Moment hierarchy for the spin-1/2 XXZ model on the three-dimensional Lieb lattice, Δ = 0.5

Spins 1/2 with Pauli matrices X, Y, Z sit on the infinite three-dimensional Lieb lattice (a simple cubic lattice with an extra site on every bond). Its 3D cell has four sites (A, B1 to B3), and B1(0,1,0) is B1 shifted by (0,1,0) cells. Each cell's six bonds are equivalent, with J = 1: A–B1, A–B1(0,1,0), A–B2, A–B2(0,0,1), A–B3, A–B3(−1,0,0).
H = Σ J (XᵢXⱼ + YᵢYⱼ + Δ ZᵢZⱼ) counts each bond once, with Δ = 0.5. Bound the ground-state energy per site, e.

Bounds and proved ranges are rounded outwards (lower ends down, upper ends up). Gaps and percentages come from the printed numbers.

Let t be the mean of ⟨XX + YY⟩ over the bonds and z that of ⟨ZZ⟩ over the bonds. Then e = 1.5 t + 0.75 z. Averaged over spin rotations about z, a bond has ⟨XX⟩ = ⟨YY⟩ = t/2. Squares give a first bound. Products are symmetrized, so that anticommuting strings cancel, and a string outside H is bounded by ±1.
Call A site 0 and B1, B2, B3, B1(0,1,0), B2(0,0,1), B3(−1,0,0) sites 1 to 6, with T₁ = X₀X₁+X₀X₂+X₀X₃+X₀X₄+X₀X₅+X₀X₆+Y₀Y₁+Y₀Y₂+Y₀Y₃+Y₀Y₄+Y₀Y₅+Y₀Y₆ and T₂ = Z₀Z₁+Z₀Z₂+Z₀Z₃+Z₀Z₄+Z₀Z₅+Z₀Z₆. For V = 9.95 + T₁ + 0.57 T₂,
  0 ≤ V² = 99.0025 + 19.9 T₁ + 11.343 T₂ + T₁² + 1.14 T₁T₂ + 0.3249 T₂².
On average T₁ = 6t, T₂ = 6z, T₁² ≤ 72 − 12z, T₁T₂ = −6t and T₂² ≤ 36, so 112.56 t + 56.058 z ≥ −182.6989.
Multiplying by 0.01333 gives e ≥ −2.43538 + R, with the remainder R = −0.00043 t + 0.00275 z (rounded away from zero). Since t ≤ 2 and z ≥ −1, R ≥ −0.00361. So e ≥ −2.4390.

Any state bounds e from above. These repeat a unit along the given cell vectors, perhaps with commuting or disjoint gates on top, so that interval arithmetic can evaluate them on the infinite lattice.
optimized unit | repeated by | e ≤
four unentangled spins | (1,0,0) (0,1,0) (0,0,1) | −1.5 + 10⁻⁶
four spins with 6 commuting gates exp(−iθSᶻSᶻ), one a bond, in local axes | (1,0,0) (0,1,0) (0,0,1) | −1.7606
one 16-site cluster | (1,1,1) (1,1,−1) (1,−1,1) | −1.6818
one 16-site cluster joined by four 4-site gates | (1,1,1) (1,1,−1) (1,−1,1) | −1.7654

The matrix ⟨P†Q⟩ over any list of operators is positive semidefinite in every state. A ground state averaged over symmetries keeps its energy, so entries can be equated under translations and 48 point operations, and many vanish or coincide by spin symmetries and time reversal. Optimizing over the remaining entries, or moments, is a semidefinite program, whose dual certificate is verified in interval arithmetic. Lists are centred on A and B1, with 1 included, and reach is the sum of an operator's sites' distances from the centre, in bonds. For example, with A, B1, B2, B3 as sites 0 to 3, the matrix's real part includes
P \ Q | X₀ | X₁ | X₂ | iZ₀Y₂ | iZ₀Y₃
X₀ | 1 | (1/2)t | (1/2)t | (1/2)t | (1/2)t
X₁ | (1/2)t | 1 | ⟨X₁X₂⟩ | 0 | 0
X₂ | (1/2)t | ⟨X₁X₂⟩ | 1 | −z | 0
iZ₀Y₂ | (1/2)t | 0 | −z | 1 | ⟨X₁X₂⟩
iZ₀Y₃ | (1/2)t | 0 | 0 | ⟨X₁X₂⟩ | 1

rung | operators added (how many at each centre) | moments | e ≥ | relative gap to −1.7654 | uncertified t, z | seconds
1 | X, Y, Z to reach 1 (21+9); H's own bond strings to reach 1 (18+6) | 8 | −1.9345 | 9.6% | −1.10, −0.37 | <0.1
2 | X, Y, Z to reach 4 (183+207); H's own bond strings to reach 5 (126+66) | 235 | −1.9345 | 9.6% | −1.10, −0.37 | 0.4
3 | other Pauli strings on bonds to reach 3 (72+72) | 283 | −1.8819 | 6.6% | −1.11, −0.28 | 0.7
4 | products of spins two steps apart to reach 2 (189+99) | 561 | −1.7962 | 1.7% | −1.10, −0.20 | 2
5 | three-spin products to reach 2 (405+27) | 842 | −1.7928 | 1.6% | −1.09, −0.20 | 4
6 | X, Y, Z to reach 5 (417+285); H's own bond strings to reach 7 (216+216); other Pauli strings on bonds to reach 7 (432+432); three-spin products to reach 5 (567+837) | 4208 | −1.7828 | 0.99% | −1.09, −0.20 | 89
Three-spin products live on connected triples.

Starting from rung 5's −1.7928, each group of operators is either dropped or extended by one shell, and the extensions' gains were used to choose rung 6:
operators | e ≥ if dropped | next reach (how many) | moments | e ≥ if extended
X, Y, Z | −1.8133 | 5 (417+285) | 1334 | −1.7923
H's own bond strings | −1.7939 | 7 (216+216) | 1159 | −1.7907
other Pauli strings on bonds | −1.7954 | 5 (252+132) | 1073 | −1.7902
products of spins two steps apart | −1.8120 | 4 (459+369) | 1715 | −1.7901
three-spin products | −1.7962 | 3 (567+297) | 1081 | −1.7890
Dropping X, Y, Z costs most, 0.0205 or 75% of that rung's gap. Of the extensions that were run, that of three-spin products gains most, 0.0038 or 14% of that rung's gap. Adding other Pauli strings on bonds gained 0.0526 at first, but only 0.0026 of that is lost by dropping them now.

Rung 6 raises the −2.4390 worked out above to −1.7828, with a separate certificate that isn't printed. So −1.7828 ≤ e ≤ −1.7654, which is 0.2654 to 0.2828 below the unentangled state's −1.5. Quantum Monte Carlo on 864 sites at temperature 1/10 gives an uncertified −1.7700 ± 0.0006, 74% of the way from the lower bound to the upper. Minimizing and maximizing a mean under rung 5 and e ≤ −1.7654 bounds it too.
symmetry-averaged mean | rung 6, uncertified | best trial state | proved range
t | −1.088 | −1.074 | −1.105 to −1.043
z | −0.202 | −0.206 | −0.266 to −0.147
XX on A–A(1,0,0) (2 steps) | 0.374 | not run | 0.269 to 0.450
XX on A–B1(1,0,0) (3 steps) | −0.404 | not run | −0.468 to −0.305
XX on A–B1(0,−1,0) (3 steps) | −0.404 | not run | −0.494 to −0.258
XX on A–A(1,1,0) (4 steps) | 0.352 | not run | 0.185 to 0.466
XX on A–A(2,0,0) (4 steps) | 0.351 | not run | not run

At other values of Δ, rung 5 and a state with commuting gates, its repeating unit and angles chosen afresh for each row, give these bounds, beside the rung's uncertified means:
Δ | e ≥ | e ≤ | relative gap | t | z | XX on A–A(1,0,0)
−0.1 | −1.6333 | −1.6022 | 1.9% | −1.10 | −0.15 | 0.44
0.1 | −1.6814 | −1.6493 | 1.9% | −1.10 | −0.17 | 0.42
0.3 | −1.7346 | −1.7025 | 1.9% | −1.10 | −0.19 | 0.40
0.7 | −1.8562 | −1.8224 | 1.9% | −1.08 | −0.22 | 0.35
0.9 | −1.9258 | −1.8871 | 2.1% | −1.06 | −0.25 | 0.33
1.3 | −2.3153 | −2.2938 | 0.94% | −0.46 | −0.83 | 0.04